Effective mass along ∇y from the ground state's density, in an orthorhombic lattice with space group Pccn

In the infinite continuum, H = −∇² + (∇²√ρ)/√ρ has ground state √ρ, where

ρ = 1 + 0.25 C₁ + 0.35 C₂ − 0.35 C₃
C₁ = sin x sin y
C₂ = cos x cos y cos z
C₃ = sin x sin 2z

The coordinates are the phases of the reciprocal basis vectors, in which ∇² = ∂x² + 1.5∂y² + 0.5∂z². For small k along ∇y the lowest band is φ|k|². Bound φ = m/m*, which is also a mean-field condensate's superfluid fraction at this density.

Bounds are rounded outwards (lower ones down, upper ones up). Percentages come from the printed numbers.

For periodic u, the state √ρ exp(iκ(y + u)) has energy κ²J, where J = ⟨ρ|∇(y + u)|²⟩ is a mean over the cell. The best u is exact to order κ², so φ = min J/1.5. Subdividing the cell proves 0.39 ≤ ρ ≤ 1.61, so φ ≥ 0.39. By Cauchy–Schwarz, any conserved current also gives a lower bound. A uniform one gives φ ≥ 1/⟨1/ρ⟩ ≥ 0.93, and straight streamlines (Leggett) the mean of each line's harmonic mean, φ ≥ 0.96. At fixed y, ρ averages to 1, so no u(y) improves on φ ≤ 1.

Any u has a residual r = ∇·ρ∇(y + u), and correcting it would lower J by exactly ⟨r (−∇·ρ∇)⁻¹ r⟩. Replacing ρ there by its extremes puts the minimum between J − R/0.39 and J − R/1.61, where R = ⟨r (−∇²)⁻¹ r⟩. These twelve waves are needed, with −∇²f = tf:

wave | t | mean square
f₁ = sin x cos y | 2.5 | 1/4
f₂ = cos x sin y cos z | 3 | 1/8
f₃ = cos y sin 2z | 3.5 | 1/4
f₄ = sin 2x cos z | 4.5 | 1/4
f₅ = sin 2x sin y sin z | 6 | 1/8
f₆ = sin 2y | 6 | 1/2
f₇ = cos 2x cos y sin 2z | 7.5 | 1/8
f₈ = sin 2y cos 2z | 8 | 1/4
f₉ = cos 2x sin 2y | 10 | 1/4
f₁₀ = sin 2x sin y sin 3z | 10 | 1/8
f₁₁ = sin 2x cos 2y cos z | 10.5 | 1/8
f₁₂ = cos 2x sin 2y cos 2z | 12 | 1/8

∇y·∇C₁ = 1.5 f₁, ∇y·∇C₂ = −1.5 f₂ and ∇y·∇C₃ = 0. So u = 0 has r = 0.375 f₁ − 0.525 f₂ and R = 0.375²×(1/4)/2.5 + 0.525²×(1/8)/3 ≈ 0.02555, giving 0.956 ≤ φ ≤ 0.990, which gains nothing from below. Next vary u in f₁ and f₂.

−∇·(C₁∇f₁) = (3/4) f₆ − (5/4) f₉
−∇·(C₂∇f₁) = (1/2) f₄ + (5/4) f₁₁
−∇·(C₃∇f₁) = (3/4) f₃ − (7/4) f₇
−∇·(C₁∇f₂) = (5/8) f₄ − (11/8) f₁₁
−∇·(C₂∇f₂) = (3/8) f₆ + (1/2) f₈ + (5/8) f₉ + (3/4) f₁₂
−∇·(C₃∇f₂) = (3/4) f₅ + (5/4) f₁₀

With coefficients c₁ and c₂, J = 1.5 − 0.1875 c₁ + 0.13125 c₂ + 0.625 c₁² + 0.375 c₂². Near its minimum, u = 0.15 f₁ − 0.18 f₂ has J ≈ 1.47446 and
r = 0.015 f₂ + 0.039375 f₃ + 0.001875 f₄ − 0.04725 f₅ − 0.0045 f₆ − 0.091875 f₇ + 0.0315 f₈ + 0.08625 f₉ − 0.07875 f₁₀ − 0.1275 f₁₁ + 0.04725 f₁₂.
Then R ≈ 0.000820 (its largest parts being 24% from f₁₁, 23% from f₉ and 17% from f₇), so 0.9815 ≤ φ ≤ 0.9827. The best u has the symmetry of ∇y·∇ρ, and all such waves up to a cutoff give:

symmetrized waves in u | J/1.5 ≤ | φ ≥ | φ ≤ | width/(1 − φ) | time
3 with t ≤ 3 | 0.9830 | 0.9816 | 0.9827 | 6.2% | 0.9 ms
7 with t ≤ 5.5 | 0.98290 | 0.98171 | 0.98261 | 5.1% | 0.8 ms
17 with t ≤ 9.5 | 0.98275 | 0.98190 | 0.98255 | 3.7% | 0.8 ms
38 with t ≤ 15.5 | 0.982406 | 0.982359 | 0.982395 | 0.20% | 1 ms
86 with t ≤ 27 | 0.9823857 | 0.9823828 | 0.9823850 | 0.012% | 2 ms
193 with t ≤ 46.5 | 0.98238442 | 0.98238428 | 0.98238439 | 0.00062% | 4 ms

So 1.01793148 ≤ m*/m ≤ 1.01793160. Second order in ρ − 1 gives 1 − 0.02555/1.5, which is provably too high, by about 3.3% of 1 − φ. Along ∇x, φ lies in [0.9775, 0.9776], so that direction is heavier. Along ∇z, φ lies in [0.9761, 0.9762], so that direction is heavier.

Changing the modulation gives:

ρ | second order | certified φ
1 + 0.125 C₁ + 0.175 C₂ − 0.175 C₃ | 0.9957 | [0.9957, 0.9958]
1 + 0.35 C₂ − 0.35 C₃ | 0.9923 | [0.9921, 0.9922]
1 + 0.25 C₁ − 0.35 C₃ | 0.9906 | [0.9903, 0.9904]
1 + 0.25 C₁ + 0.35 C₂ | 0.9830 | [0.9826, 0.9827]